Deep tunnelling of SiD₃ in 1,1,1-trichlorodisilane

The SiD₃ group of 1,1,1-trichlorodisilane (SMILES [SiH3][Si](Cl)(Cl)Cl) turns about its Si–Si bond. In cm⁻¹, on 2π-periodic functions,

H = −1.44 d²/dφ² + V, V = 453(1 − cos 3φ)/2 + (1 − cos 6φ)/2.

V was fitted to MP2/def2-TZVP energies along a relaxed scan, and F = 1.44 comes from the reduced moment of inertia; the rounded numbers define H.

The ground state, of energy E₀, has period 2π/3. The lowest level whose state gains a phase exp(2πi/3) over that angle lies higher by δ. Bound δ without subtracting two energies. All claims are about this model, not about experiment.

Bounds on E₀, δ and the integrals M and R are rounded outwards (lower ones down, upper ones up), but the tabulated q± and ψ± to the nearest. Ratios, percentages and bounds on δ come from the printed numbers.

Put θ = 3φ, let ψ be the ground state, and write M = ∫ψ² dθ and R = ∫ψ⁻² dθ over one period. Write the other state as fψ, with f(θ + 2π) = exp(2πi/3)f(θ). Then δ = min 12.96∫ψ²|f′|²/∫ψ²|f|². Over any period f changes by √3|f|, so by Cauchy–Schwarz 3|f|² ≤ R∫ψ²|f′|², and δ ≥ 38.88/(MR). Since 4·1 < 453, V rises all the way from θ = 0 to π, and ψ falls. Now try f = 1 + (exp(2πi/3) − 1)t, with t(θ) = R⁻¹∫₀^θ ψ⁻². It has |f|² = 1 − 3t(1 − t), and ψ²t ≤ θ/R up to π, so ∫ψ²|f|² ≥ M − 3π²/R and δ ≤ 38.88/(MR − 3π²).

A rough E₀ is enough. With c = cos θ, exp(2.84c) has local energy 122.9698 − 189.6936c + 103.5302c² ≥ 36, which is Barta's lower bound. The state cos^10(θ/2) has ⟨c⟩ = 10/11 and energy 12.96·10²/76 + 453/22 + 21/(11·12) ≈ 17.05 + 20.59 + 0.16. So 36 ≤ E₀ ≤ 37.9.

Start at the barrier top with ψ = 1, ψ′ = 0, and follow ψ″ = qψ, q = (V − E₀)/12.96, into the well. By Sturm's comparison a larger q makes ψ larger. On 8 steps of 22.5°, use q₊ = (max V − 36)/12.96 or q₋ = (min V − 37.9)/12.96, with values of ψ± at each step's end:

θ | V | q₋ | q₊ | ψ₋ | ψ₊
180° to 157.5° | 453.0 to 435.9 | 30.71 | 32.18 | 4.46 | 4.69
157.5° to 135° | 435.9 to 387.2 | 26.95 | 30.86 | 35.0 | 41.5
135° to 112.5° | 387.2 to 314.0 | 21.31 | 27.10 | 227 | 331
112.5° to 90° | 314.0 to 227.5 | 14.63 | 21.45 | 1120 | 2170
90° to 67.5° | 227.5 to 140.7 | 7.930 | 14.78 | 3950 | 10800
67.5° to 45° | 140.7 to 66.8 | 2.233 | 8.077 | 9440 | 38300
45° to 22.5° | 66.8 to 17.4 | −1.583 | 2.380 | 14800 | 92400
22.5° to 0° | 17.4 to 0.0 | −2.924 | −1.436 | held | 147000

The first entries are cosh(5.542π/8) and cosh(5.672π/8). ψ₋ is held constant from the step on which it would turn down, since the true ψ keeps rising. Integrating exactly, M ≤ 2∫ψ₊² ≤ 1.58×10¹⁰ and R ≤ 2∫ψ₋⁻² ≤ 0.3613, which already proves δ ≥ 6.81×10⁻⁹ cm⁻¹. The table refines the steps, and its starred rows use 37.63 ≤ E₀ ≤ 37.632, from 13 plane waves and a Schur complement.

steps | M | R | δ | upper/lower | time
8 | [3.34×10⁸, 1.58×10¹⁰] | [0.3526, 0.3613] | [6.81×10⁻⁹, 3.31×10⁻⁷] | 49 | 1 ms
20 | [1.13×10⁹, 5.58×10⁹] | [0.3529, 0.3555] | [1.95×10⁻⁸, 9.75×10⁻⁸] | 5.0 | 3 ms
100 | [2.07×10⁹, 3.13×10⁹] | [0.3532, 0.3544] | [3.50×10⁻⁸, 5.32×10⁻⁸] | 1.52 | 9 ms
500 | [2.33×10⁹, 2.78×10⁹] | [0.35330, 0.35418] | [3.94×10⁻⁸, 4.73×10⁻⁸] | 1.20 | 40 ms
2500 | [2.39×10⁹, 2.72×10⁹] | [0.35332, 0.35416] | [4.03×10⁻⁸, 4.61×10⁻⁸] | 1.14 | 200 ms
2500* | [2.431×10⁹, 2.461×10⁹] | [0.354027, 0.354039] | [4.462×10⁻⁸, 4.518×10⁻⁸] | 1.013 | 200 ms
20000* | [2.4439×10⁹, 2.4480×10⁹] | [0.3540320, 0.3540343] | [4.4861×10⁻⁸, 4.4937×10⁻⁸] | 1.0017 | 1.5 s

At 2500 steps the rough E₀ accounts for 90% of ln(upper/lower). In the end E₀ is known to 0.002 cm⁻¹ and δ to 7.6×10⁻¹¹, or 0.17% of itself; subtraction would need both levels to 13 digits (uncertified, it gives 4.4899×10⁻⁸). Half a tunnelling period of the SiD₃ group in 1,1,1-trichlorodisilane is about 0.00037 s. Mathieu's deep-well formula 77.76·√(2/π)·s^(3/4)·exp(−4√s), with s = 453/12.96 ≈ 34.9537 and the term 1(1 − cos 6φ)/2 ignored, gives 4.78×10⁻⁸, or 1.07 times the lower bound.

Gaps and ratios use the printed bounds unless stated. Intermediate decimals and uncertified values are each rounded from full precision. The final bounds are the row with 20000 steps, and the worked staircase is the first row.